A Delsarte–Yudin test of the axes through a Reed–Solomon code of length 7 and dimension 3 over GF(11) as a ground state of 1/(r² + 1) on ℝP⁶⁹

N = 1331 undirected axes in ℝ⁷⁰ act as classical particles. Two at an angle θ have the distance r = sin θ. The energy E sums 1/(r² + 1) over all 885115 pairs, and E₀ is its minimum. The candidate is the axes through the values of all polynomials of degree below 3 over GF(11) at 7 fixed points, with each symbol replaced by a vertex of a regular simplex in ℝ¹⁰ centred at 0 and the whole vector normalized.

Bounds are rounded outwards (lower ones down, upper ones up). Unlike other decimals, differences from a bound (also as percentages) use its printed value.

Words that differ in w places have the inner product 1 − (11/70)w. Any 3 symbols determine a word, so inclusion–exclusion counts its partners as 210 at w = 5, 420 at w = 6, 700 at w = 7. For axes these inner products are squared.

With t = cos²θ, a pair has f(t) = 1/(2 − t). The zonal polynomials of ℝP⁶⁹ are P₁ = (70t − 1)/69, P₂ = (1776t² − 144t + 1)/1633, P₃ = (146224t³ − 28120t² + 1110t − 5)/119209, P₄ = (2592512t⁴ − 885248t³ + 82992t² − 2128t + 7)/1788135, P₅ = (11734528t⁵ − 6140160t⁴ + 1023360t³ − 62400t² + 1170t − 3)/6556495, … Decimals are calculated from unrounded values, and then rounded.
t | partners n | f | P₁ | P₂ | P₃ | P₄ | P₅
4/1225 | 420 | 1225/2446 | −9/805 | 0.00033603 | −1.4011×10⁻⁵ | 5.0655×10⁻⁷ | 2.8982×10⁻⁸
1/100 | 700 | 100/199 | −1/230 | −164/1020625 | 2.8808×10⁻⁵ | −3.8253×10⁻⁶ | 5.2210×10⁻⁷
9/196 | 210 | 196/383 | 31/966 | −4484/3920833 | 7.0103×10⁻⁶ | 5.6434×10⁻⁶ | −1.0169×10⁻⁶
So E/N = ½ Σ n f = 334.78479. The candidate's structure factors S_k = 1 + Σ n P_k are S₁ = 0, S₂ = 0.78849, S₃ = 1.0158, S₄ = 0.99872, S₅ = 1.0002, so it's a 1-design. Any configuration's S_k are sums of squares, and for h = Σ c_k P_k,
2E/N = 1331c₀ − h(1) + Σ n (f − h) + Σ_(k≥1) c_k S_k.
A bound needs h ≤ f and c₁, c₂, … ≥ 0.

Interpolating f at its own 4/1225, 4/1225, 1/100, 1/100, 9/196, 9/196 gives Newton coefficients 1225/2446, 0.25081833, 0.12603936, 0.063336363, 0.032412342, 0.016586995, and h = 0.50364847 + 0.25694353 P₁ + 0.1270465 P₂ + 0.060878771 P₃ + 0.027513268 P₄ + 0.0092677396 P₅. It proves E₀/N ≥ 334.6854, and misses the candidate by (c₂S₂ + c₃S₃ + c₄S₄ + c₅S₅)/2 ≈ 0.0994.

With S₁ = 0 the 1330 partners have the mean t = 1261/93100, so Jensen's inequality suggests a tangent nearby. At t = 1/74, f = 74/147 and f′ = 5476/21609, so the tangent is h = 380878/756315 + (62974/252105) P₁. The slack f − h = (5476/21609)(t − 1/74)²/(2 − t) is nonnegative on [0, 1). Hence E₀/N ≥ (1331c₀ − h(1))/2 = (1331 × 380878/756315 − 16280/21609)/2, and
334.7671 ≤ E₀/N ≤ 334.7848.

These bounds differ by 0.0177, which is 13% of the 0.141 saved over random positions. Of the slack, 15.9% comes from t = 4/1225, 3.1% from t = 1/100 and 81.0% from t = 9/196.